The ground-state spin of Mn₇Cr₄ as a pair of 5-rings joined through a linking site

Sites 1, 3, 4, 6, 8, 9, 11 are Mn²⁺ (s = 5/2); sites 2, 5, 7, 10 are Cr³⁺ (s = 3/2). H = Σ J Sᵢ·Sⱼ over 12 bonds (model values, cm⁻¹):
J = 4 on 1–2, 1–5, 1–11, 2–3, 4–5, 6–7, 6–10, 6–11, 7–8, 9–10
J = 1 on 3–4, 8–9
Without diagonalizing, which total spin from 1/2 to 47/2 has the least energy E(S)? M is the total Sᶻ.

Bounds are rounded outwards (lower ones down, upper ones up). Differences and the percentage come from the printed bounds.

Lieb–Mattis fails on the loop 1–2–3–4–5–1, with its 5 antiferromagnetic bonds. A best collinear state turns 2, 5, 7, 10, 11 down and frustrates 3–4, 8–9, for an energy −182.5 + 2×12.5 = −157.5 and |M| = 13/2. A matrix-product state certifies E(7/2) ≤ −190.88. Any sector with a lower bound above that is out.

Split H − 13M into solvable pieces, whose minima add up to a lower bound. S(A) sums the spins on the sites A, and a ⊗ b → c gives the sizes of two spins and of their sum. M′ is a piece's own M:
  2.5 S₁·S₁₁ − 5M′ is least at 5/2 ⊗ 5/2 → 1: 2.5×(−7.75) − 5×1 = −24.375; likewise S₆·S₁₁
  4 S₂·S₃ − 8M′ is least at 3/2 ⊗ 5/2 → 1: 4×(−5.25) − 8×1 = −29; likewise S₄·S₅, S₇·S₈ and S₉·S₁₀
  S₃·S₄ − 5M′ is least at 5/2 ⊗ 5/2 → 4: 1.25 − 5×4 = −18.75; likewise S₈·S₉
  3.35 S₁·S(2,5) − 5M′ is least at 5/2 ⊗ 3 → 1/2: 3.35×(−10) − 5×(1/2) = −36; likewise S₆·S(7,10)
  0.65 S₁·S(2,5,11) is least at 5/2 ⊗ 11/2 → 3: 0.65×(−16.25) = −10.5625; likewise S₆·S(7,10,11)
  0.85 S₁₁·S(1,6) − 3M′ is least at 5/2 ⊗ 5 → 7/2: 0.85×(−11.5) − 3×(7/2) = −20.275
Bonds in several pieces get their full J: 3.35 + 0.65 = 4 on 1–2; 2.5 + 0.85 + 0.65 = 4 on 1–11 (and bonds equivalent by symmetry). The pieces' fields total 2×5 + 3 = 13 on 1, 6, 11; 8 + 5 = 13 on 2, 3, 4, 5, 7, 8, 9, 10. The sum is −2×24.375 − 4×29 − 2×18.75 − 2×36 − 2×10.5625 − 20.275 = −315.65, so at M = S, E(S) ≥ −315.65 + 13S. That reaches −190.88 at S ≈ 9.60, and excludes S ≥ 21/2.

A moment bound minimizes ⟨H⟩ requiring only ⟨O†O⟩ ≥ 0 for spin polynomials O of a given degree (at degree 3, scalars and vectors on connected sites), and that S² acts as S(S+1) in the moments used. Optimality adds two facts about a sector's lowest state: ⟨[H, Sᵢ·Sⱼ×Sₖ]⟩ = 0, and ⟨[O, [H, O]]⟩ ≥ 0 for O = Σ c Sᵢ·Sⱼ. Certified bounds on E(S) (costs are for S = 7/2), with a dash where one wasn't run:
S | multiplets | degree 1 (15 moments, <0.1 s) ≥ | degree 2 (298, 0.2 s) ≥ | + optimality (298, 0.4 s) ≥ | + degree 3 (668, 0.9 s) ≥ | trial ≤
1/2 | 200,930 | −234.72 | −191.38 | −190.83 | – | –
3/2 | 381,179 | −237.22 | −192.84 | −192.31 | −191.03 | −190.11
5/2 | 523,436 | −238.72 | −193.38 | −192.86 | −191.70 | −189.53
7/2 | 616,395 | −239.34 | −193.08 | −192.60 | −191.59 | −190.88
9/2 | 656,130 | −239.09 | −191.98 | −191.56 | −190.69 | −190.46
11/2 | 645,986 | −237.96 | −190.04 | – | – | –
13/2 | 595,154 | −235.96 | −187.22 | – | – | –
15/2 | 516,371 | −228.75 | −179.73 | – | – | –
17/2 | 423,340 | −220.10 | −170.41 | – | – | –
19/2 | 328,451 | −210.26 | −159.61 | – | – | –
The spins not listed are already excluded.

Degree 1 removes none; degree 2 removes S = 11/2 to 19/2; optimality removes S = 1/2; degree 3 removes S = 9/2. E(7/2) is enclosed to 0.71 cm⁻¹ (0.37% of 190.88). The bounds don't decide among S = 3/2, 5/2 and 7/2. The trial energy for S = 3/2 is 0.77 cm⁻¹ above that for 7/2, and E(3/2) is enclosed to 0.92. The collinear 13/2 is ruled out.

Uncertified mean ⟨Sᶻᵢ⟩ at M = S = 7/2 in the last relaxation (trial state in brackets): 1.84 (1.86) on {1,6}, −0.91 (−0.92) on {2,5,7,10}, 1.30 (1.31) on {3,4,8,9}, −1.74 (−1.77) on {11}. Over all sites they add up to M, apart from rounding.